18 strictly correlated electrons in a Gaussian dot with a dome-shaped core

In the continuous plane, 18 electrons have a density ρ that is the sum of a part ∝ (1 − r²/4)³ for r < 2, holding 8, and a part ∝ exp(−r²/4), holding 10. Pairs at distance d repel with w = 1/d. V is the least mean repulsion of any plan, a joint distribution of the 18 positions with density ρ.

Bounds on V and on integrals are rounded outwards (lower ones down, upper ones up), and percentages come from the printed numbers unless stated otherwise. The tangent's constant term is rounded down.

For a closed-form bound, project each position stereographically to a unit vector X in three dimensions, with r = 0.94 on the equator. Then 1/d = cc′/|X − X′| for c² = 1.88/(0.8836 + r²). By its tangent in |X − X′|² near 1.45², 1/|X − X′| is at least 0.7064 + 0.328 X·X′. The pair sums are squares of Σc and ΣcX less self-terms, and a mean square is at least the squared mean. With ∫ρc ≥ 16.56, ∫ρc² ≤ 16.88 and |∫ρcX| ≥ 0.81, this gives V ≥ ½[0.7064(16.56² − 16.88) + 0.328(0.81² − 16.88)] ≥ 88.

Upper bounds. The mean number N(r) within r is 1, 2, … at r = 0.313, 0.451, 0.562, 0.661, 0.755, 0.846, 0.937, 1.03, 1.13, 1.24, 1.36, 1.50, 1.68, 1.91, 2.19, 2.54, 3.03. Cut ρ into 1800 thin annuli of equal weight, deal them into 100 equally likely configurations, optimize each one's angles and rotate it at random. Placing electrons at N(r) = t, 1 + t, 2 + t, … for 0 < t < 1 gives V ≤ 101.291, the zigzag t, 2 − t, 2 + t, 4 − t, 4 + t, … gives 101.138, and annealing the deal gives 101.060 (8 s).

Lower bounds. Suppose w ≥ g = u(r) + u(r′) + Σ_{l≤L} K_l(r, r′) cos lθ at all radii and mutual angles θ, where each kernel K_l is positive semidefinite. Summed over all pairs and self-pairs, its term is a sum of squared multipole moments, which average at least those of ρ (zero for l > 0). So V ≥ 17∫ρu + ½∬ρρK₀ − ½Σ∫ρK_l(r, r). A semidefinite program finds g in 20 radial splines, and interval arithmetic checks it everywhere, lowering it slightly where needed. Gaps to the best plan are relative to its repulsion:
L | unknowns | V ≥ | gap | time | g at r = r′ = 1.1
0 | 210 | 70.755 | 30% | 4 s | 0.455
1 | 420 | 89.862 | 11% | 6 s | 0.640 + 0.273 cos θ
2 | 630 | 96.694 | 4.3% | 7 s | 0.748 + 0.425 cos θ + 0.132 cos 2θ
3 | 840 | 99.420 | 1.6% | 9 s | 0.819 + 0.530 cos θ + 0.215 cos 2θ + 0.068 cos 3θ
4 | 1050 | 100.480 | 0.57% | 10 s | 0.868 + 0.609 cos θ + 0.277 cos 2θ + 0.117 cos 3θ + 0.036 cos 4θ
6 | 1470 | 100.934 | 0.12% | 14 s | 0.916 + 0.691 cos θ + 0.343 cos 2θ + 0.170 cos 3θ + 0.077 cos 4θ + 0.029 cos 5θ + 0.007 cos 6θ
8 | 1890 | 100.939 | 0.12% | 19 s | 0.920 + 0.697 cos θ + 0.349 cos 2θ + 0.175 cos 3θ + 0.081 cos 4θ + 0.032 cos 5θ + 0.010 cos 6θ + 0.001 cos 7θ
Terms of g under 0.0005 in size are left out.

So 100.939 ≤ V ≤ 101.060. What follows is uncertified. In the best plan, multipole fluctuations account for 2% of the unrounded gap (l = 0), 6% (l = 1), 8% (l = 2), 5% (l = 3), 2% (l = 4), 3% (l = 5) and 3% (l = 6). The rest is any other l, w − g on the plan's pairs, and discretization.

The bound's derivative approximates the Kantorovich potential v = δV/δρ; a trap −v would balance the repulsion. The last three columns are averages over the best plan, for an electron at r and for the count within r:
r | N(r) | ρ | v − v(4) | r² × outward force | distance to nearest neighbour | count's variance
0.14 | 0.20 | 3.3 | 13.7 | 0.03 | 0.55 | 0.2
0.24 | 0.59 | 3.2 | 13.4 | 0.16 | 0.56 | 0.2
0.5 | 2.43 | 2.8 | 12.4 | 1.29 | 0.58 | 0.5
0.69 | 4.30 | 2.4 | 11.3 | 3.01 | 0.62 | 0.4
0.86 | 6.16 | 2.0 | 10.2 | 4.99 | 0.64 | 0.7
1 | 7.68 | 1.7 | 9.27 | 6.67 | 0.69 | 0.4
1.2 | 9.68 | 1.2 | 7.95 | 9.01 | 0.76 | 0.8
1.5 | 12.01 | 0.67 | 6.22 | 11.83 | 0.88 | 0.3
1.8 | 13.54 | 0.37 | 4.79 | 13.68 | 1.1 | 0.5
2.4 | 15.63 | 0.19 | 2.75 | 15.80 | 1.4 | 0.3
3.4 | 17.44 | 0.044 | 0.749 | 16.96 | 2.1 | 0.3
4 | 17.82 | 0.015 | 0 | 17.02 | 2.6 | 0.1

How closely the rounded series for g follow w at r = r′ = 1.1:
θ | w | L = 1 | L = 2 | L = 4 | L = 8
15° | 3.482 | 0.904 | 1.273 | 1.797 | 2.068
30° | 1.756 | 0.876 | 1.182 | 1.516 | 1.619
45° | 1.188 | 0.833 | 1.049 | 1.180 | 1.186
60° | 0.909 | 0.777 | 0.895 | 0.899 | 0.905
75° | 0.747 | 0.711 | 0.744 | 0.721 | 0.745
90° | 0.643 | 0.640 | 0.616 | 0.627 | 0.642
105° | 0.573 | 0.569 | 0.524 | 0.571 | 0.572
120° | 0.525 | 0.504 | 0.470 | 0.524 | 0.525
150° | 0.471 | 0.404 | 0.446 | 0.461 | 0.469
180° | 0.455 | 0.367 | 0.455 | 0.455 | 0.455

Each program's dual is a relaxed pair distribution. In any plan 18 + 2⟨Σ_{i<j} cos lθ⟩ is a mean square, but these distributions need to keep it nonnegative only for l ≤ L:
l | L = 1 | L = 2 | L = 4 | L = 8 | plan
1 | 0.1 | 0.2 | 0.2 | 0.3 | 0.3
2 | −279 | 0.8 | 0.4 | 0.4 | 0.6
3 | 67 | −262 | 4 | 4 | 2.7
4 | 296 | 84 | 1.6 | 4 | 3
5 | −57 | 37 | −179 | 2.5 | 6
6 | −231 | 250 | 112 | 21 | 17